Slowest relaxation of a stirred mixture of 3 species

N particles react by
2A ⇌ 2B, k = 1 forward, 9 back
A + B ⇌ A + C, k = 1 forward, 1 back
A + C ⇌ 2C, k = 1 forward, 3 back
at rates k·nn′/N, or k·n(n − 1)/N for like reactants. Bound the master equation's least nonzero decay rate Δ, over all compositions, as N → ∞.

All bounds are rounded outwards (lower ones down, upper ones up). The percentage width comes from the printed bounds.

Write dp/dt = −Hp/N. Detailed balance holds at A:B:C = 3:1:1, so H is similar to a sum of positive terms hᵢⱼ, one for each pair of particles. Two particles: H = [[2,−18], [−2,18]] on AA,BB; H = [[1,−1,0], [−1,2,−6], [0,−1,6]] on AB,AC,CC; and H = 0 on any other pair. So a pair term has norm 20.

Upper bounds. The fractions obey a′ = −2a² − ac + 18b² + 3c², b′ = 2a² − ab + ac − 18b², c′ = ab − 3c². Near an equilibrium, linear observables are eigenfunctions up to an error of order 1/√N, so each nonzero eigenvalue x of the linearized dynamics is at least Δ. Its matrix is minus the Jacobian. For example, by composition A:B:C,
3:1:1 has [[13,−36,−3], [−12,39,−3], [−1,−3,6]]/5, x(5x² − 58x + 75) = 0, so Δ ≤ (29 − √466)/5 ≤ 1.4826.

Lower bounds. H² sums products of pair terms that coincide (≥ 0), share one particle (T) or are disjoint (R ≥ 0). If T + tR ≥ κH for n particles and some fixed t, averaging over the n-subsets of N particles gives T + tR(n − 3)/(N − 3) ≥ κH(N − 2)/(n − 2). For large N the left side is at most H², so Δ ≥ κ/(n − 2). For n = 3, κ is the least generalized eigenvalue away from the zero mode. On the class of connected states on which H acts:
AAA,AAB,AAC,ABB,ABC,ACC,BBB,BBC,BCC,CCC: H = [[6,0,0,−18,0,0,0,0,0,0], [0,4,−2,0,0,0,−54,0,0,0], [0,−2,6,0,0,−6,0,−18,0,0], [−6,0,0,20,−1,0,0,0,0,0], [0,0,0,−2,3,−2,0,0,−6,0], [0,0,−2,0,−1,10,0,0,0,−18], [0,−2,0,0,0,0,54,0,0,0], [0,0,−2,0,0,0,0,18,0,0], [0,0,0,0,−1,0,0,0,6,0], [0,0,0,0,0,−2,0,0,0,18]], T = [[24,0,0,−108,18,0,0,0,0,0], [0,84,−14,0,0,6,−2052,36,0,0], [0,−14,26,0,6,−48,108,−72,0,108], [−36,0,0,146,−20,2,0,0,0,0], [12,0,4,−40,6,−20,0,0,−6,18], [0,2,−16,2,−10,86,0,36,6,−360], [0,−76,4,0,0,0,1944,0,0,0], [0,4,−8,0,0,12,0,0,0,0], [0,0,0,0,−1,2,0,0,0,0], [0,0,4,0,1,−40,0,0,0,234]], κ⁹ − 58κ⁸ + 862κ⁷ − 1856κ⁶ − 28874κ⁵ + 79806κ⁴ + 296015κ³ − 493300κ² − 751808κ − 2048 = 0, κ = −4.073
That proves nothing.

Lower bounds on Δ as n grows. Knabe's version uses only the n-particle gap ε and the pair term's norm, and the other columns are κ/(n − 2):
n | largest matrix | gap ε of H ≥ | Knabe (ε − 20)/(n − 2) | t = 0 | t = 1 | t = 100 | seconds
3 | 10 | 0.308 | none | fails (≈ −4.1) | fails (≈ −4.1) | fails (≈ −4.1) | 0.02
4 | 15 | 0.9536 | none | fails (≈ −2.1) | fails (≈ −1.6) | fails (≈ −0.53) | 0.02
5 | 21 | 1.846 | none | fails (≈ −1.3) | fails (≈ −0.67) | 1.445 | 0.02
7 | 36 | 4.266 | none | fails (≈ −0.68) | 0.142 | 1.469 | 0.02
10 | 66 | 9.523 | none | fails (≈ −0.28) | 0.774 | 1.4754 | 0.03
15 | 136 | 18.96 | none | 0.00163 | 1.19 | 1.4785 | 0.1
25 | 351 | 33.75 | 55/92 | 0.198 | 1.31 | 1.4803 | 0.7

So 1.4803 ≤ Δ ≤ 1.4826, a width of 0.16% of the upper bound. A worst state (uncertified) at n = 25, t = 100 has mean composition 59:19:22%, against 60:20:20% for the best equilibrium above.